Raising a lower bound with T1 and T2 operators, a few at a time: 6 electrons in 5 orbitals of serine with its C5–O7 bond stretched to 2.05 Å, with one electron removed

Serine (C₃H₇NO₃, SMILES OCC(N)C(=O)O, with its heavy atoms numbered from the left), with its C5–O7 bond stretched from 1.33 to 2.05 Å. Bond lengths in Å: C5–O6 1.20. We keep 6 electrons in 5 localized RHF/6-31G orbitals, and freeze the other 50. Filled in the mean field: 1 = π(C5–O6), 2 = σ(C5–O7), 3 = p(O7). Empty: 4 = π*(C5–O6), 5 = σ*(O6–C5–O7).

Let a_p and b_p remove an up and a down electron from orbital p, and E_pq = a_p†a_q + b_p†b_q. Then H = Σ h_pq E_pq + ½ Σ (pq|rs) (E_pq E_rs − δ_qr E_ps) is defined by these rounded integrals, with h_pq = h_qp and (pq|rs) = (qp|rs) = (rs|pq). Any others are set to zero. That can drop small repulsion integrals, apart from their mean field, which we add to h. With that and the rounding, this H is only a model of the active space. Energies are in millihartree.
h11 = −2124, h22 = −2741, h33 = −2687, h44 = −1834, h55 = −2210, h12 = −2, h13 = −10, h14 = −60, h15 = −6, h25 = 257, h34 = 61, h45 = −3
(11|11) = 597, (11|22) = 271, (11|33) = 198, (11|44) = 522, (11|55) = 394, (22|22) = 589, (22|33) = 555, (22|44) = 330, (22|55) = 486, (33|33) = 753, (33|44) = 233, (33|55) = 408, (44|44) = 563, (44|55) = 457, (55|55) = 534
(12|12) = 4, (14|14) = 158, (15|15) = 10, (23|23) = 33, (24|24) = 11, (25|25) = 156, (34|34) = 7, (35|35) = 14, (45|45) = 23
(11|13) = −7, (11|14) = −105, (11|15) = −3, (11|25) = 87, (11|34) = 23, (11|45) = 2, (22|13) = 3, (22|14) = 55, (22|15) = 2, (22|25) = −89, (22|34) = −21, (33|13) = −3, (33|14) = 30, (33|15) = 2, (33|25) = −178, (33|34) = −51, (44|14) = 17, (44|25) = 111, (44|34) = 23, (55|13) = 3, (55|14) = 51, (55|15) = 2, (55|25) = 35
(12|15) = 5, (12|23) = 3, (12|24) = 6, (12|45) = 8, (13|14) = 11, (13|25) = 4, (14|15) = 4, (14|25) = 25, (15|23) = 3, (15|24) = 7, (15|45) = 9, (23|24) = 2, (23|35) = −19, (23|45) = 6, (24|35) = 3, (24|45) = 14, (25|34) = 27

Here we take one electron away, and keep the same orbitals and geometry.

E₀ is the lowest energy of this finite-basis H for 5 electrons with total spin 1/2. ⟨H⟩ is linear in the moments γ_pq = ⟨E_pq⟩ and Γ(pq|rs) = ⟨E_pq E_rs⟩ − δ_qr γ_ps, the spin-free one- and two-electron reduced density matrices (RDMs). As H is real, we can take the state to be real, with γ_pq = γ_qp and Γ(pq|rs) = Γ(rs|pq) = Γ(qp|sr). Minimizing ⟨H⟩ over all values of the moments that meet a chosen set of necessary conditions is a semidefinite program, and gives a lower bound (the variational 2-RDM method, or bootstrap).

Our operators are the excitations E_pq, the triplet excitations M_pq = √6 b_p†a_q, the singlet pairs S_pq = b_q a_p + b_p a_q, the triplet pairs T_pq = √6 a_q a_p, the hole pairs S† and T†, and c_p = √2 a_p and c†. The square roots only clear fractions. Averaging a state over all directions of its spin leaves γ and Γ unchanged, so we always do so, for trial states too. Then γ and Γ determine the averages of our operators' products, through ⟨a_p†a_q⟩ = γ_pq/2, ⟨a_p†b_r†b_s a_q⟩ = [2Γ(pq|rs) + Γ(ps|rq)]/6 and ⟨a_p†a_r†a_s a_q⟩ = [Γ(pq|rs) − Γ(ps|rq)]/6, and the same with a and b exchanged.

The N-representability conditions that we impose are:
- Sum rules, two for the number of electrons and one for the total spin: Σ γ_pp = 5, Σ_r Γ(pq|rr) = 4γ_pq and Σ Γ(pq|qp) = −4.
- The square O†O has ⟨O†O⟩ ≥ 0 for every real combination O of the operators in a chosen basis, so that their moment matrix ⟨A†B⟩ is positive semidefinite. It has a block for each type of operator, and the constant 1 counts as type E. Complete blocks give the P (S, T), Q (S†, T†) and G (E, M) conditions.

For a cubic operator O, the three-body terms cancel in the anticommutator {O†, O} = O†O + OO†, which we take as its square. So ⟨{O†, O}⟩ ≥ 0 is one more condition on the same moments (Erdahl). Cubic operators in the basis get blocks of their own, with entries ⟨{A†, B}⟩. The blocks Ec and Ma hold the products E_pq c_r (spin 1/2) and M_pq a_r (spin 3/2), and if complete they give the T2 condition. Sc and Ta hold S_pq c_r (spin 1/2) and T_pq a_r (spin 3/2), and give T1. Not all are independent, as S_pq c_r + S_qr c_p + S_rp c_q = 0.

This H is small enough to diagonalize, so we do that first. To make a trial state, we take the main kets of the exact lowest state, and optimize and round their amplitudes. This trial state, which we don't normalize, gives an upper bound. In its kets, pq creates the singlet pair a_p†b_q† + a_q†b_p†, pp creates a_p†b_p†, and a lone p creates a_p†.
ψ = 500|11 22 3⟩ − 102|11 25 3⟩ − 102|22 44 3⟩ − 55|22 33 1⟩ + 53|14 22 3⟩ − 25|11 22 4⟩ + 23|25 44 3⟩ + 18|22 33 4⟩ + 16|11 23 5⟩ − 16|14 25 3⟩ − 10|11 55 3⟩ + 8|33 55 1⟩ + 6|12 45 3⟩ + 6|15 22 3⟩ + 5|15 33 2⟩ − 5|22 55 3⟩ + 4|11 25 4⟩ + 4|14 55 3⟩ − 4|22 34 1⟩ − 4|22 45 3⟩ + 3|11 55 4⟩ − 3|23 44 5⟩ + 2|25 34 1⟩ + |11 45 2⟩ + |14 23 5⟩
Its energy is U ≈ −8807.461, and its correlation energy, counted from the determinant of its most occupied natural orbitals, is 48. The orbitals hold 1.88, 1.91, 1.01, 0.11 and 0.09 electrons. By the gap we mean U minus the lower bound, and by a gain or loss a rise or fall of the lower bound. We also use E₀ to judge our progress and decide when to stop.

We start with every linear and quadratic operator in the basis. The bound is then −8813.38.

At each step we look for single operators or small groups that would rule out the current minimizer, and shortlist them, mainly by cheap estimates that use ψ. We try each candidate by solving again, and keep the one that raises the bound most per operator. Those that we show or work through are picked afterwards: the winner, and a sample that favours large gains and violations. Choices are made before rounding, and ties or very near ties are broken arbitrarily. Gains, losses and computed bounds follow from the rounded gaps, so a very small gain or loss shows as zero. Moments, matrix entries, weights and other diagnostics are each rounded from unrounded values, so they can disagree in the last digits, or show as zero when small. Numbers are computed in floating point unless they are called proved. Proved bounds are rounded outwards, and the windows between them come from the printed numbers, as do percentages. By the minimizer we mean the optimal moments, taken near their analytic centre if they aren't unique.

The dual solution is a certificate: it writes ⟨H⟩ as the bound plus nonnegative terms, such as weighted squares. A term's slack is its value in ψ, so the slacks add up to the gap and show where the bound, or ψ, falls short. In a tight certificate, an operator's square can therefore have a large weight only if the operator nearly annihilates ψ. A certificate's split into squares isn't unique, so squares that we quote in different places can come from different splits.

Step 1. The gap is 5.92. We try 31 candidates, and show 4.
Slack in each block or other part of the certificate, leaving out any that rounds to zero: E 3.3, M 1.5, S 0.3, S† 0.5, T 0.1, T† 0.2.
Terms with most slack, taking at most one from each block: the square of E44 + 0.97 E11 + 0.75 E25 − 2.21 + … with weight 310 has 2.1; the square of M25 − 0.51 M55 + 0.21 M14 − 0.21 M52 + … with weight 58 has 0.8.
Gains from some candidates: E22c4, E31c4 and E34c1 → 0.00; M33a5 and M52a5 → 0.12; S13c4 → 0.02; T23a5 → 0.15.
A larger group can help where its members can't. So when progress is slow, we may also add many of a block's operators at once, and repeatedly drop those that the certificate needs least. Of the groups along the way that are small enough for one step (never over 14) and keep over 15% of the gain that the pruning starts with, we take the one that gains most per operator. Blocks that are hardly violated or lack fewer than four operators are left out. A dash means that the operators added gain too little to be worth pruning, or that pruning left no such group. In block Ec the pruning starts from only 64 of the missing operators.
block | lowest eigenvalue if complete | missing operators | gain from all | group left by pruning | its gain | per operator
Ec | −0.046 | 125 | 5.02 | E11c2, E11c5, E14c5, E22c2, E25c2, E25c5, E31c2, E33c2, E41c2, E41c5, E44c2, E52c2, E55c2 | 1.31 | 0.10
Ma | −0.035 | 50 | 1.07 | M22a3, M53a5 | 0.22 | 0.11
Sc | −0.072 | 50 | 1.69 | S11c2, S11c5, S12c4, S13c4, S14c5, S22c5, S23c5, S34c1, S35c2, S44c5, S55c2 | 0.66 | 0.060
Ta | −0.011 | 10 | 0.25 | – | – | –
We keep T23a5, which takes three electrons from σ(C5–O7), p(O7) and σ*(O6–C5–O7).

Step 2. The gap is 5.77. We try 37 candidates, and show 5.
Gains from some candidates: M12a5 and M51a2 → 0.09; S11c2, S11c5 and S22c5 → 0.05; S11c2, S11c5, S22c5, S34c2 and S44c5 → 0.27; S11c2 and S55c2 → 0.10; T24a5 → 0.02.
We again add many operators at once and prune them. In block Ec the pruning starts from only 64 of the missing operators.
block | lowest eigenvalue if complete | missing operators | gain from all | group left by pruning | its gain | per operator
Ec | −0.047 | 125 | 4.87 | E11c5, E13c5, E22c5, E25c5, E33c2, E33c5, E34c5, E44c5, E52c2, E52c5, E55c5 | 1.67 | 0.15
Ma | −0.040 | 50 | 0.92 | M11a4, M12a5, M21a2, M32a5, M33a4, M41a3, M41a4, M42a5, M52a4 | 0.42 | 0.047
Sc | −0.073 | 50 | 1.54 | S11c2, S11c5, S12c4, S22c5, S33c2, S34c2, S44c5, S55c2 | 0.46 | 0.058
Ta | −0.0081 | 9 | 0.10 | – | – | –
We keep E11c5, E13c5, E22c5, E25c5, E33c2, E33c5, E34c5, E44c5, E52c2, E52c5 and E55c5.

If a square averages to −v at the minimizer, forcing it up to zero should raise the bound by about kv²/2, where k is its stiffness. A new operator often gains more than that, since it allows other squares too. One extra solve gives the stiffness of every square: 1/k = gᵀ(∇²Φ)⁻¹g, where g is the gradient of that average with respect to the independent moments, and Φ = −μ Σ log det is the interior-point solver's barrier, summed over the blocks and scalar inequalities, at the central path's point with μ = gap/200.

Step 3. The gap is 4.10. We try 51 candidates, and show 9.
Slack by part: E 1.91, M 0.49, S 0.16, S† 0.50, T 0.15, T† 0.01, Ec 0.85, Ta 0.03.
The minimizer has Γ(13|31) = −0.98 (−0.95 in ψ; coefficient 0 in ⟨H⟩) and γ33 = 1.025 (1.009 in ψ). For A = S13c4,
⟨{A†, A}⟩ = 4 − 2γ11 − 2γ33 − 2γ44 + 2Γ(11|33) + Γ(11|44) + 2Γ(13|31) + Γ(33|44) = −0.057
So O = A has ⟨{O†, O}⟩ = −0.057, against 0.021 in ψ.
Adding S13c4 would give the enlarged matrix the lowest eigenvalue −0.057, whose eigenvector's square has stiffness 140, which suggests a gain of 0.23. It gains 0.12.
Other candidates:
add | lowest eigenvector of the enlarged matrix | eigenvalue −v | eigenvector's square in ψ | k | kv²/2 | gain
E11c4, E31c4 | E31c4 − 0.07 E11c4 + … | −0.033 | 0.032 | 140 | 0.08 | 0.06
E22c2 | 0.5 E11c5 + 0.5 E44c5 + 0.5 E52c5 + 0.1 E22c2 + … | −0.0011 | 0.0053 | 76000 | 0.05 | 0.09
E43c5 | 0.5 E11c5 + 0.5 E44c5 + 0.4 E55c5 + 0.2 E43c5 + … | −0.0065 | 0.0060 | 12000 | 0.25 | 0.50
E55c2 | 0.5 E11c5 + 0.5 E44c5 + 0.4 E52c5 − 0.2 E55c2 + … | −0.00082 | 0.0063 | 110000 | 0.04 | 0.07
M12a5 | M12a5 | −0.0045 | 0.0035 | 460 | <0.01 | 0.01
S55c2 | S55c2 | −0.0013 | 0.00067 | 1300 | <0.01 | 0.00
T12a3 | T23a5 − 0.02 T12a3 | −0.0011 | 0.0017 | 8500 | 0.01 | 0.01
T12a5 | 0.8 T23a5 − 0.6 T12a5 | −0.0020 | 0.0028 | 1500 | <0.01 | 0.01
We keep E43c5, which takes two electrons from p(O7) and σ*(O6–C5–O7) and puts one into π*(C5–O6). The new certificate has E43c5 in the square of E11c5 + 0.99 E44c5 + 0.97 E52c5 + 0.2 E43c5 + …, with weight 39, and its cross terms with E43c5 supply 30 of the coefficient 46 of Γ(11|34) in ⟨H⟩.

Step 4. The gap is 3.60. We try 52 candidates, and show 9.
Terms with most slack: the square of E11c5 + 0.99 E44c5 + 0.97 E52c5 + 0.8 E55c5 + … with weight 39 has 0.8; the square of E25 + 0.68 E44 + 0.54 E22 − 1.78 + … with weight 140 has 0.5; the square of M25 + 0.57 M14 + 0.27 M22 − 0.23 M55 + … with weight 41 has 0.32.
The minimizer has γ55 = 0.098 (0.095 in ψ). For A = S55c2,
⟨{A†, A}⟩ = 8 − 4γ22 − 8γ55 + 4Γ(22|55) + 4Γ(55|55) = −0.0015
So O = A has ⟨{O†, O}⟩ = −0.0015, against 0.00067 in ψ.
Adding S55c2 would give eigenvalue −0.0015 and stiffness 1200, so we expect less than 0.01. It gains 0.00.
Other candidates:
add | eigenvector | −v | in ψ | k | kv²/2 | gain
E43c2 | 0.5 E11c5 + 0.5 E44c5 − 0.4 E33c5 + 0.07 E43c2 + … | −0.0046 | 0.0052 | 11000 | 0.12 | 0.35
E53c3 | 0.5 E55c5 + 0.4 E52c5 − 0.4 E33c5 + 0.1 E53c3 + … | −0.00060 | 0.0042 | 25000 | <0.01 | 0.02
E55c2 | 0.5 E11c5 + 0.5 E44c5 + 0.4 E52c5 − 0.2 E55c2 + … | −0.00078 | 0.0045 | 140000 | 0.04 | 0.08
M12a5, M21a2 | M12a5 + 0.2 M21a2 | −0.014 | 0.0064 | 490 | 0.05 | 0.06
S13c4 | S13c4 | −0.021 | 0.021 | 51 | 0.01 | 0.01
S13c4, S34c1 | 0.9 S13c4 − 0.3 S34c1 | −0.032 | 0.0070 | 66 | 0.03 | 0.03
S23c5, S25c3 | 0.8 S23c5 + 0.6 S25c3 | −0.0039 | 0.0018 | 12000 | 0.09 | 0.09
T12a3 | T23a5 − 0.023 T12a3 | −0.0014 | 0.0019 | 8700 | 0.01 | 0.02
We keep E43c2, which takes two electrons from σ(C5–O7) and p(O7) and puts one into π*(C5–O6).

Step 5. The gap is 3.25. We try 51 candidates, and show 7.
The minimizer has γ33 = 1.025 (1.009 in ψ) and Γ(13|31) = −0.959 (−0.947 in ψ; coefficient 0 in ⟨H⟩). For A = S13c4,
⟨{A†, A}⟩ = 4 − 2γ11 − 2γ33 − 2γ44 + 2Γ(11|33) + Γ(11|44) + 2Γ(13|31) + Γ(33|44) = −0.010
So O = A has ⟨{O†, O}⟩ = −0.010, against 0.021 in ψ.
Adding S13c4 would give eigenvalue −0.010 and stiffness 34, so we expect less than 0.01. It gains 0.00. The new minimizer satisfies this square mainly by moving Γ(13|31) from −0.9589 to −0.9541.
Other candidates:
add | eigenvector | −v | in ψ | k | kv²/2 | gain
E13c2 | 0.5 E11c5 + 0.5 E44c5 + 0.4 E52c5 + 0.1 E13c2 + … | −0.0014 | 0.0047 | 35000 | 0.03 | 0.10
E14c2 | 0.5 E52c5 + 0.5 E11c5 + 0.4 E44c5 + 0.03 E14c2 + … | −0.00035 | 0.0038 | 1000000 | 0.06 | 0.06
E14c5 | 0.5 E52c5 + 0.4 E11c5 + 0.4 E44c5 + 0.016 E14c5 + … | −0.00067 | 0.0038 | 290000 | 0.07 | 0.09
S13c4, S34c1 | 0.9 S13c4 − 0.4 S34c1 | −0.026 | 0.0037 | 67 | 0.02 | 0.05
S25c3, S35c2 | S35c2 + 0.3 S25c3 | −0.0043 | 0.0032 | 6500 | 0.06 | 0.06
T12a3 | T23a5 − 0.023 T12a3 | −0.0014 | 0.0019 | 8900 | 0.01 | 0.02
We keep E13c2, which takes two electrons from σ(C5–O7) and p(O7) and puts one into π(C5–O6).

Step 6. The gap is 3.15. We try 52 candidates, and show 10.
The minimizer has Γ(22|44) = 0.191 (0.201 in ψ) and γ55 = 0.0970 (0.0946 in ψ). For A = T24a5,
⟨{A†, A}⟩ = 6 − 3γ22 − 3γ44 − 3γ55 + Γ(22|44) + Γ(22|55) − Γ(24|42) − Γ(25|52) + Γ(44|55) − Γ(45|54) = −0.0054
So O = A has ⟨{O†, O}⟩ = −0.0054, against 0.0029 in ψ.
Adding T24a5 would give eigenvalue −0.0063 and stiffness 710, so we expect 0.01. It gains 0.02.
Other candidates:
add | eigenvector | −v | in ψ | k | kv²/2 | gain
E14c5 | 0.5 E52c5 + 0.4 E11c5 + 0.4 E44c5 + 0.017 E14c5 + … | −0.00068 | 0.0038 | 270000 | 0.06 | 0.10
E22c1 | 0.5 E11c5 + 0.5 E44c5 + 0.4 E52c5 + 0.004 E22c1 + … | −0.00014 | 0.0037 | 1200000 | 0.01 | 0.03
E25c2 | 0.5 E11c5 + 0.5 E44c5 + 0.4 E52c5 − 0.1 E25c2 + … | −0.00035 | 0.0033 | 320000 | 0.02 | 0.04
E41c5 | 0.5 E52c5 + 0.5 E11c5 + 0.5 E44c5 − 0.06 E41c5 + … | −0.00078 | 0.0039 | 240000 | 0.07 | 0.11
E51c4 | 0.5 E11c5 + 0.5 E44c5 + 0.4 E52c5 − 0.1 E51c4 + … | −0.00037 | 0.0040 | 120000 | 0.01 | 0.03
E52c4 | 0.5 E11c5 + 0.5 E44c5 + 0.4 E52c5 − 0.013 E52c4 + … | −0.000083 | 0.0037 | 1500000 | 0.01 | 0.02
S13c4 | S13c4 | −0.016 | 0.021 | 41 | 0.01 | 0.01
S13c4, S33c1, S34c1 | 0.8 S13c4 − 0.5 S34c1 + 0.2 S33c1 | −0.037 | 0.0059 | 79 | 0.05 | 0.09
S13c4, S34c1 | 0.9 S13c4 − 0.4 S34c1 | −0.032 | 0.0047 | 68 | 0.03 | 0.07
We keep E41c5, which takes two electrons from π(C5–O6) and σ*(O6–C5–O7) and puts one into π*(C5–O6).

Step 7. The gap is 3.04. We try 69 candidates, and show 10.
The minimizer has γ33 = 1.025 (1.009 in ψ) and Γ(13|31) = −0.959 (−0.947 in ψ; coefficient 0 in ⟨H⟩). For A = S13c4 and B = S34c1,
⟨{A†, A}⟩ = 4 − 2γ11 − 2γ33 − 2γ44 + 2Γ(11|33) + Γ(11|44) + 2Γ(13|31) + Γ(33|44) = −0.011
⟨{A†, B}⟩ = −2 + γ11 + γ33 + γ44 − Γ(11|33) − Γ(13|31) + Γ(14|41) − Γ(33|44) − Γ(34|43) = 0.034, ⟨{B†, B}⟩ = 4 − 2γ11 − 2γ33 − 2γ44 + Γ(11|33) + Γ(11|44) + 2Γ(33|44) + 2Γ(34|43) = 0.04
So O = A − 0.5B has ⟨{O†, O}⟩ = −0.035, against 0.0044 in ψ.
Adding S13c4 and S34c1 would give eigenvalue −0.027 and stiffness 80, so we expect 0.03. They gain 0.06, and separately they gain 0.00 and 0.00.
Other candidates:
add | eigenvector | −v | in ψ | k | kv²/2 | gain
E14c2 | 0.5 E52c5 + 0.5 E11c5 + 0.4 E44c5 + 0.03 E14c2 + … | −0.00028 | 0.0034 | 1200000 | 0.05 | 0.05
E22c2 | 0.5 E11c5 + 0.5 E44c5 + 0.4 E52c5 + 0.1 E22c2 + … | −0.00075 | 0.0032 | 110000 | 0.03 | 0.08
E34c2 | 0.5 E52c5 − 0.5 E33c5 + 0.4 E55c5 + 0.07 E34c2 + … | −0.00038 | 0.0039 | 150000 | 0.01 | 0.04
E41c2 | 0.5 E52c5 + 0.5 E11c5 + 0.4 E44c5 − 0.009 E41c2 + … | −0.00013 | 0.0035 | 1200000 | 0.01 | 0.02
E54c4 | 0.5 E11c5 + 0.5 E44c5 + 0.4 E52c5 + 0.08 E54c4 + … | −0.00075 | 0.0043 | 120000 | 0.03 | 0.08
E55c2 | 0.5 E11c5 + 0.5 E44c5 + 0.4 E52c5 − 0.2 E55c2 + … | −0.0010 | 0.0036 | 99000 | 0.05 | 0.09
S11c2, S55c2 | S55c2 + 0.03 S11c2 | −0.011 | 0.0038 | 1200 | 0.07 | 0.06
S11c5, S55c2 | S55c2 − 0.09 S11c5 | −0.0084 | 0.0030 | 1300 | 0.05 | 0.04
T24a5 | 0.9 T24a5 + 0.3 T23a5 | −0.0071 | 0.0027 | 720 | 0.02 | 0.02
We keep E55c2, which takes two electrons from σ(C5–O7) and σ*(O6–C5–O7) and puts one into σ*(O6–C5–O7).

Step 8. The gap is 2.945. We try 52 candidates, and show 10.
Slack by part: E 1.03, M 0.47, S 0.18, S† 0.43, T 0.11, Ec 0.70, Ta 0.03.
The minimizer has γ33 = 1.022 (1.009 in ψ). For A = T23a5 and B = T13a5,
⟨{A†, A}⟩ = 6 − 3γ22 − 3γ33 − 3γ55 + Γ(22|33) + Γ(22|55) − Γ(23|32) − Γ(25|52) + Γ(33|55) − Γ(35|53) = 0
⟨{A†, B}⟩ = −3γ12 + Γ(12|33) + Γ(12|55) − Γ(13|32) − Γ(15|52) = 0.019, ⟨{B†, B}⟩ = 6 − 3γ11 − 3γ33 − 3γ55 + Γ(11|33) + Γ(11|55) − Γ(13|31) − Γ(15|51) + Γ(33|55) − Γ(35|53) = 0.32
So O = A − 0.06B has ⟨{O†, O}⟩ = −0.0011, against 0.0021 in ψ.
Adding T13a5 would give eigenvalue −0.0011 and stiffness 8100, so we expect 0.005. It gains 0.014.
Other candidates:
add | eigenvector | −v | in ψ | k | kv²/2 | gain
E34c2 | 0.4 E33c5 − 0.4 E52c5 − 0.4 E44c5 − 0.05 E34c2 + … | −0.00017 | 0.0036 | 260000 | 0.004 | 0.014
E51c1 | 0.6 E11c5 + 0.5 E44c5 − 0.4 E22c5 − 0.04 E51c1 + … | −0.0016 | 0.0049 | 19000 | 0.024 | 0.104
E51c2 | 0.5 E11c5 + 0.5 E44c5 + 0.5 E52c5 + 0.007 E51c2 + … | −0.00018 | 0.0035 | 1200000 | 0.019 | 0.029
E52c1 | 0.5 E52c5 + 0.5 E11c5 + 0.5 E44c5 − 0.014 E52c1 + … | −0.00058 | 0.0038 | 190000 | 0.032 | 0.071
E54c4 | 0.5 E11c5 + 0.5 E44c5 + 0.4 E52c5 + 0.08 E54c4 + … | −0.00070 | 0.0040 | 110000 | 0.027 | 0.071
M11a3, M22a3, M53a5 | 0.8 M22a3 − 0.6 M53a5 + 0.08 M11a3 | −0.0083 | 0.0050 | 2500 | 0.086 | 0.095
M12a5, M21a2 | M12a5 + 0.2 M21a2 | −0.017 | 0.0068 | 510 | 0.074 | 0.087
S13c4, S33c1, S34c1 | 0.8 S13c4 − 0.5 S34c1 + 0.2 S33c1 | −0.037 | 0.0058 | 89 | 0.061 | 0.105
S13c4, S34c1 | 0.9 S13c4 − 0.4 S34c1 | −0.032 | 0.0044 | 77 | 0.039 | 0.075
We keep E51c1, which takes two electrons from π(C5–O6) and puts one into σ*(O6–C5–O7).

Step 9. The gap is 2.841. We try 69 candidates, and show 10.
The minimizer has Γ(22|33) = 1.945 (1.924 in ψ) and Γ(55|55) = 0.007 (0.002 in ψ). For A = M22a3 and B = M53a5,
⟨{A†, A}⟩ = 3γ22 − 3Γ(22|22) − Γ(22|33) − 2Γ(23|32) = 0.191
⟨{A†, B}⟩ = Γ(22|55) + 2Γ(25|52) = 0.2586, ⟨{B†, B}⟩ = 3γ55 − Γ(33|55) − 2Γ(35|53) − 3Γ(55|55) = 0.330
So O = A − 0.8B has ⟨{O†, O}⟩ = −0.012, against 0.0055 in ψ.
Adding M22a3 and M53a5 would give eigenvalue −0.0068 and stiffness 2500, so we expect 0.058. They gain 0.073, though neither helps alone.
Other candidates:
add | eigenvector | −v | in ψ | k | kv²/2 | gain
E11c1 | 0.5 E11c5 + 0.5 E44c5 + 0.4 E52c5 + 0.014 E11c1 + … | −0.00036 | 0.0035 | 580000 | 0.038 | 0.055
E51c5 | 0.5 E11c5 + 0.5 E44c5 + 0.4 E52c5 − 0.03 E51c5 + … | −0.00014 | 0.0035 | 690000 | 0.007 | 0.017
E52c1 | 0.5 E52c5 + 0.5 E11c5 + 0.5 E44c5 − 0.015 E52c1 + … | −0.00067 | 0.0040 | 150000 | 0.034 | 0.079
E52c4 | 0.5 E11c5 + 0.5 E44c5 + 0.5 E52c5 − 0.019 E52c4 + … | −0.00017 | 0.0035 | 1100000 | 0.016 | 0.030
S11c4, S14c3, S24c5 | 0.9 S11c4 + 0.3 S14c3 − 0.2 S24c5 | −0.010 | 0.0040 | 2200 | 0.11 | 0.078
S13c4 | S13c4 | −0.016 | 0.021 | 43 | 0.006 | 0.003
S13c4, S34c1 | 0.9 S13c4 − 0.4 S34c1 | −0.030 | 0.0050 | 70 | 0.032 | 0.055
S25c3, S35c2 | S35c2 + 0.3 S25c3 | −0.0046 | 0.0035 | 5700 | 0.060 | 0.057
T12a3 | T23a5 − 0.03 T12a3 | −0.0025 | 0.0026 | 6300 | 0.020 | 0.035
We keep E52c1, which takes two electrons from π(C5–O6) and σ(C5–O7) and puts one into σ*(O6–C5–O7).

Step 10. The gap is 2.762. We try 69 candidates, and show 10.
The minimizer has Γ(11|13) = 0.128 (0.095 in ψ; coefficient −14 in ⟨H⟩, counting every term with this moment). For A = S13c4 and B = S11c4,
⟨{A†, A}⟩ = 4 − 2γ11 − 2γ33 − 2γ44 + 2Γ(11|33) + Γ(11|44) + 2Γ(13|31) + Γ(33|44) = −0.017
⟨{A†, B}⟩ = −4γ13 + 4Γ(11|13) + 2Γ(13|44) = 0.022, ⟨{B†, B}⟩ = 8 − 8γ11 − 4γ44 + 4Γ(11|11) + 4Γ(11|44) = 0.01
So O = A − 0.6B has ⟨{O†, O}⟩ = −0.040, against 0.0084 in ψ.
Adding S11c4 and S13c4 would give eigenvalue −0.029 and stiffness 98, so we expect 0.041. They gain 0.067, and separately they gain 0.000 and 0.004.
Other candidates:
add | eigenvector | −v | in ψ | k | kv²/2 | gain
E32c3 | 0.5 E11c5 + 0.5 E44c5 + 0.4 E52c5 − 0.019 E32c3 + … | −0.00043 | 0.0035 | 510000 | 0.047 | 0.071
E32c5, E35c2 | 0.9 E35c2 − 0.4 E32c5 − 0.04 E33c5 − 0.04 E55c5 + … | −0.010 | 0.0053 | 1900 | 0.10 | 0.081
E34c2 | 0.5 E52c5 − 0.5 E33c5 + 0.4 E11c5 + 0.04 E34c2 + … | −0.00011 | 0.0035 | 260000 | 0.002 | 0.007
M22a3, M53a5 | 0.8 M22a3 − 0.6 M53a5 | −0.0064 | 0.0044 | 2600 | 0.053 | 0.068
S13c4 | S13c4 | −0.017 | 0.021 | 42 | 0.006 | 0.004
S13c4, S34c1 | 0.9 S13c4 − 0.4 S34c1 | −0.030 | 0.0054 | 65 | 0.029 | 0.044
S25c3, S35c2 | S35c2 + 0.3 S25c3 | −0.0048 | 0.0035 | 6000 | 0.069 | 0.063
S33c2, S55c2 | S55c2 + 0.2 S33c2 | −0.0084 | 0.0039 | 580 | 0.020 | 0.023
T24a5 | 0.9 T24a5 + 0.5 T23a5 | −0.0065 | 0.0026 | 680 | 0.014 | 0.018
We keep E32c3, which takes two electrons from σ(C5–O7) and p(O7) and puts one into p(O7).

Step 11. The gap is 2.691. We try 69 candidates, and show 9.
The minimizer has Γ(35|53) = −0.080 (−0.065 in ψ; coefficient 14 in ⟨H⟩) and γ33 = 1.022 (1.009 in ψ). For A = S35c2 and B = S25c3,
⟨{A†, A}⟩ = 4 − 2γ22 − 2γ33 − 2γ55 + Γ(22|33) + Γ(22|55) + 2Γ(33|55) + 2Γ(35|53) = 0.0295
⟨{A†, B}⟩ = −2 + γ22 + γ33 + γ55 − Γ(22|55) + Γ(23|32) − Γ(25|52) − Γ(33|55) − Γ(35|53) = −0.110, ⟨{B†, B}⟩ = 4 − 2γ22 − 2γ33 − 2γ55 + Γ(22|33) + 2Γ(22|55) + 2Γ(25|52) + Γ(33|55) = 0.349
So O = A + 0.3B has ⟨{O†, O}⟩ = −0.0051, against 0.0043 in ψ.
Adding S25c3 and S35c2 would give eigenvalue −0.0049 and stiffness 5700, so we expect 0.068. They gain 0.061, though neither helps alone.
Other candidates:
add | eigenvector | −v | in ψ | k | kv²/2 | gain
E25c2 | 0.5 E11c5 − 0.5 E22c5 + 0.5 E44c5 − 0.2 E25c2 + … | −0.00095 | 0.0021 | 81000 | 0.037 | 0.068
E42c1 | 0.5 E11c5 + 0.5 E44c5 + 0.5 E52c5 + 0.009 E42c1 + … | −0.00025 | 0.0034 | 1400000 | 0.044 | 0.048
M22a3, M53a5 | 0.8 M22a3 − 0.6 M53a5 | −0.0063 | 0.0042 | 2700 | 0.054 | 0.067
M41a4, M43a4, M52a4 | 0.9 M41a4 − 0.4 M43a4 − 0.08 M52a4 | −0.010 | 0.0045 | 520 | 0.026 | 0.023
S11c4, S13c4 | 0.9 S13c4 − 0.5 S11c4 | −0.031 | 0.0066 | 98 | 0.047 | 0.075
S13c4 | S13c4 | −0.018 | 0.021 | 43 | 0.007 | 0.005
T12a4 | T23a5 + 0.3 T12a4 | −0.00062 | 0.0014 | 4400 | 0.001 | 0.003
T24a5 | 0.9 T24a5 + 0.5 T23a5 | −0.0066 | 0.0026 | 690 | 0.015 | 0.018
We keep E25c2, which takes two electrons from σ(C5–O7) and σ*(O6–C5–O7) and puts one into σ(C5–O7).

Step 12. The gap is 2.623. We try 69 candidates, and show 6.
The minimizer has γ34 = −0.012 (−0.028 in ψ; coefficient 122 in ⟨H⟩). For A = T24a5 and B = T23a5,
⟨{A†, A}⟩ = 6 − 3γ22 − 3γ44 − 3γ55 + Γ(22|44) + Γ(22|55) − Γ(24|42) − Γ(25|52) + Γ(44|55) − Γ(45|54) = −0.002
⟨{A†, B}⟩ = −3γ34 + Γ(22|34) − Γ(23|42) + Γ(34|55) − Γ(35|54) = −0.0039, ⟨{B†, B}⟩ = 6 − 3γ22 − 3γ33 − 3γ55 + Γ(22|33) + Γ(22|55) − Γ(23|32) − Γ(25|52) + Γ(33|55) − Γ(35|53) = 0
So O = A + 0.7B has ⟨{O†, O}⟩ = −0.0075, against 0.0037 in ψ.
Adding T24a5 would give eigenvalue −0.0053 and stiffness 770, so we expect 0.011. It gains 0.013.
Other candidates:
add | eigenvector | −v | in ψ | k | kv²/2 | gain
E32c5, E35c2 | 0.9 E35c2 − 0.4 E32c5 − 0.07 E55c5 − 0.06 E25c2 + … | −0.010 | 0.0044 | 2000 | 0.10 | 0.090
E42c1 | 0.5 E11c5 + 0.5 E44c5 − 0.4 E22c5 + 0.013 E42c1 + … | −0.00050 | 0.0023 | 330000 | 0.041 | 0.078
M22a3, M53a5 | 0.8 M22a3 − 0.6 M53a5 | −0.0074 | 0.0041 | 2700 | 0.074 | 0.081
S11c4, S13c4 | 0.9 S13c4 − 0.5 S11c4 | −0.037 | 0.0070 | 92 | 0.063 | 0.094
S13c4 | S13c4 | −0.023 | 0.021 | 41 | 0.011 | 0.007
We keep E42c1, which takes two electrons from π(C5–O6) and σ(C5–O7) and puts one into π*(C5–O6).

Step 13. The gap is 2.545. We try 69 candidates, and show 8.
The minimizer has Γ(22|55) = 0.0918 (0.0938 in ψ) and γ55 = 0.0951 (0.0946 in ψ). For A = S55c2,
⟨{A†, A}⟩ = 8 − 4γ22 − 8γ55 + 4Γ(22|55) + 4Γ(55|55) = −0.0012
So O = A has ⟨{O†, O}⟩ = −0.0012, against 0.00067 in ψ.
Adding S55c2 would give eigenvalue −0.0012 and stiffness 1300, so we expect 0.001. It gains 0.002.
Other candidates:
add | eigenvector | −v | in ψ | k | kv²/2 | gain
E12c1 | 0.5 E33c5 − 0.4 E52c5 − 0.4 E11c5 − 0.06 E12c1 + … | −0.00046 | 0.0032 | 220000 | 0.023 | 0.062
E23c3 | 0.6 E55c5 − 0.5 E33c5 + 0.3 E52c5 + 0.2 E23c3 + … | −0.00023 | 0.0027 | 45000 | 0.001 | 0.008
E34c2 | 0.4 E33c5 − 0.4 E44c5 − 0.4 E11c5 − 0.1 E34c2 + … | −0.00068 | 0.0033 | 64000 | 0.015 | 0.057
S11c4, S13c4, S34c1 | 0.9 S13c4 − 0.4 S11c4 − 0.2 S34c1 | −0.045 | 0.0040 | 83 | 0.084 | 0.122
S13c4 | S13c4 | −0.027 | 0.021 | 41 | 0.015 | 0.010
S25c3, S35c2 | S35c2 + 0.3 S25c3 | −0.0045 | 0.0030 | 6200 | 0.063 | 0.055
T24a5 | 0.8 T24a5 + 0.6 T23a5 | −0.0053 | 0.0024 | 740 | 0.010 | 0.013
We keep E12c1, which takes two electrons from π(C5–O6) and σ(C5–O7) and puts one into π(C5–O6).

Step 14. The gap is 2.483. We try 69 candidates, and show 10.
Terms with most slack: the square of E11c5 + 0.97 E44c5 + 0.86 E52c5 − 0.65 E33c5 + … with weight 58 has 0.7; the square of S23† − 0.29 S35† + 0.19 S12† + 0.08 S24† + … with weight 50 has 0.27.
The minimizer has Γ(13|31) = −0.967 (−0.947 in ψ; coefficient 0 in ⟨H⟩) and γ33 = 1.020 (1.009 in ψ). For A = S13c4,
⟨{A†, A}⟩ = 4 − 2γ11 − 2γ33 − 2γ44 + 2Γ(11|33) + Γ(11|44) + 2Γ(13|31) + Γ(33|44) = −0.024
So O = A has ⟨{O†, O}⟩ = −0.024, against 0.021 in ψ.
Adding S13c4 would give eigenvalue −0.024 and stiffness 42, so we expect 0.012. It gains 0.009.
Other candidates:
add | eigenvector | −v | in ψ | k | kv²/2 | gain
E12c5 | 0.6 E55c5 + 0.5 E22c5 − 0.3 E11c5 − 0.05 E12c5 + … | −0.00022 | 0.0013 | 55000 | 0.001 | 0.004
E21c1 | 0.5 E22c5 − 0.4 E11c5 − 0.4 E44c5 + 0.06 E21c1 + … | −0.00024 | 0.0019 | 90000 | 0.003 | 0.012
E35c3 | 0.7 E55c5 − 0.5 E33c5 + 0.4 E22c5 − 0.016 E35c3 + … | −0.00027 | 0.0017 | 41000 | 0.001 | 0.004
E45c4 | 0.5 E33c5 − 0.4 E55c5 − 0.4 E44c5 − 0.1 E45c4 + … | −0.00041 | 0.0029 | 260000 | 0.022 | 0.064
M22a3, M53a5 | 0.8 M22a3 − 0.6 M53a5 | −0.0073 | 0.0039 | 2600 | 0.069 | 0.082
S11c4, S13c4 | 0.9 S13c4 − 0.5 S11c4 | −0.038 | 0.0073 | 95 | 0.069 | 0.101
S14c3, S34c1 | 0.8 S34c1 + 0.6 S14c3 | −0.014 | 0.0044 | 280 | 0.027 | 0.056
S25c3, S35c2 | S35c2 + 0.3 S25c3 | −0.0047 | 0.0028 | 6400 | 0.071 | 0.060
T24a5 | 0.9 T24a5 + 0.5 T23a5 | −0.0078 | 0.0026 | 750 | 0.023 | 0.026
We keep E45c4, which takes two electrons from π*(C5–O6) and σ*(O6–C5–O7) and puts one into π*(C5–O6).

Step 15. The gap is 2.419. We try 70 candidates, and show 6.
Gains from some candidates: E32c5 and E35c2 → 0.104; M12a5 → 0.013; M22a3 and M53a5 → 0.086; S11c4 and S13c4 → 0.093; S13c4 → 0.005; T24a5 → 0.026.
We again add many operators at once and prune them. In block Ec the pruning starts from only 64 of the missing operators.
block | lowest eigenvalue if complete | missing operators | gain from all | group left by pruning | its gain | per operator
Ec | −0.038 | 102 | 1.515 | E11c2, E14c2, E41c2, E42c4 | 0.227 | 0.057
Ma | −0.019 | 50 | 0.620 | M12a5, M22a3, M53a5 | 0.103 | 0.034
Sc | −0.057 | 50 | 0.868 | S11c4, S13c4, S23c5, S34c1, S35c2 | 0.209 | 0.042
Ta | −0.0093 | 9 | 0.111 | – | – | –
We keep E11c2, E14c2, E41c2 and E42c4.

At steps 5 and 10 we also tried adding many operators at once and pruning them, but got no better small group. With 28 operators added, the bound is −8809.653 and the gap is 2.192. We stop here to keep the program small.

To judge what completing one block would gain, we can add up kv²/2 over the negative eigenvectors that it would have at the last minimizer:
block | lowest eigenvalue | Σ kv²/2 | gain
Ec | −0.038 | 1.8 | 1.288
Ma | −0.014 | 0.44 | 0.512
Sc | −0.051 | 0.46 | 0.765
Ta | −0.0078 | 0.057 | 0.080
Completing every cubic block would leave a gap of 0.856.

To see which of the first 14 choices still matter, we take each out of the final basis in turn:
operators | gain when added | loss if removed now
T23a5 | 0.15 | 0.005
E11c5, E13c5, E22c5, E25c5, E33c2, E33c5, E34c5, E44c5, E52c2, E52c5, E55c5 | 1.67 | 3.58
E43c5 | 0.50 | 0.97
E43c2 | 0.35 | 0.158
E13c2 | 0.10 | 0.076
E41c5 | 0.11 | 0.103
E55c2 | 0.09 | 0.259
E51c1 | 0.104 | 0.183
E52c1 | 0.079 | 0.111
E32c3 | 0.071 | 0.142
E25c2 | 0.068 | 0.275
E42c1 | 0.078 | 0.074
E12c1 | 0.062 | 0.007
E45c4 | 0.064 | 0.022

Call an orbital full if it holds over 1.5 electrons in ψ, empty if under 0.5, and otherwise half-full. This is what the bound loses when a whole class of operators is taken out of the basis, leaving aside the constant and any linear operators:
block | takes electrons from | puts them into | operators | loss
Ec | full, full | full | 2 | 0.262
Ec | empty, full | full | 4 | 3.44
Ec | full, half-full | full | 1 | 0.076
Ec | empty, half-full | full | 1 | 0.85
Ec | empty, empty | full | 1 | 1.27
Ec | full, half-full | half-full | 2 | 0.485
Ec | empty, half-full | half-full | 1 | 1.47
Ec | empty, empty | half-full | 1 | 1.15
Ec | full, full | empty | 5 | 0.788
Ec | empty, full | empty | 4 | 1.77
Ec | full, half-full | empty | 1 | 0.158
Ec | empty, half-full | empty | 1 | 0.97
Ec | empty, empty | empty | 3 | 2.39
Ta | empty, full, half-full | – | 1 | 0.005

The sum-of-squares certificate for the conditions that we chose, rounded to rational numbers and verified in exact arithmetic, proves E₀ ≥ −8809.654. These are some of its main squares:
weight | operator | slack
205 | E14 − 0.41 E11 + 0.21 E41 + 0.46 + … | 0.16
72 | M25 − 0.26 M55 + 0.13 M22 − 0.11 M52 + … | 0.19
60 | E25 + 0.73 E22 + 0.38 E55 − 1.62 + … | 0.09
46 | M14 − 0.19 M44 − 0.18 M41 + 0.08 M11 + … | 0.12
61 | E44c5 + 0.94 E11c5 + 0.84 E52c5 − 0.66 E22c5 + … | 0.56
10 | E55c5 − 0.97 E25c2 + 0.89 E42c4 + 0.76 E41c5 + … | 0.19
The sum E22 + E55 counts the electrons in σ(C5–O7) and σ*(O6–C5–O7) together, and that number fluctuates much less than its parts: its variance is 0.00068 in ψ, against 0.087 for E22 alone.
To see why M14 and M41 go together, note that M14|22 44 3⟩ = −M41|11 22 3⟩. These kets have amplitudes −102 and 500 in ψ, so they cancel in M14 − 0.2 M41. Its square averages to 0.0066 in ψ, against 0.24 for M14 alone.
Note that (E22c5)†|11 22 3⟩ = (E11c5)†|11 22 3⟩. So this ket of ψ is annihilated by the adjoint of E22c5 − E11c5. Its square averages to 0.53 in ψ, against 7.4 for E22c5 alone.

With the trial state, we have proved −8809.654 ≤ E₀ ≤ −8807.461, a window of 2.193, or 4.6% of ψ's correlation energy. Our earlier diagonalization gave E₀ ≈ −8807.581, so the lower bound is off by 2.073 and the upper by 0.120.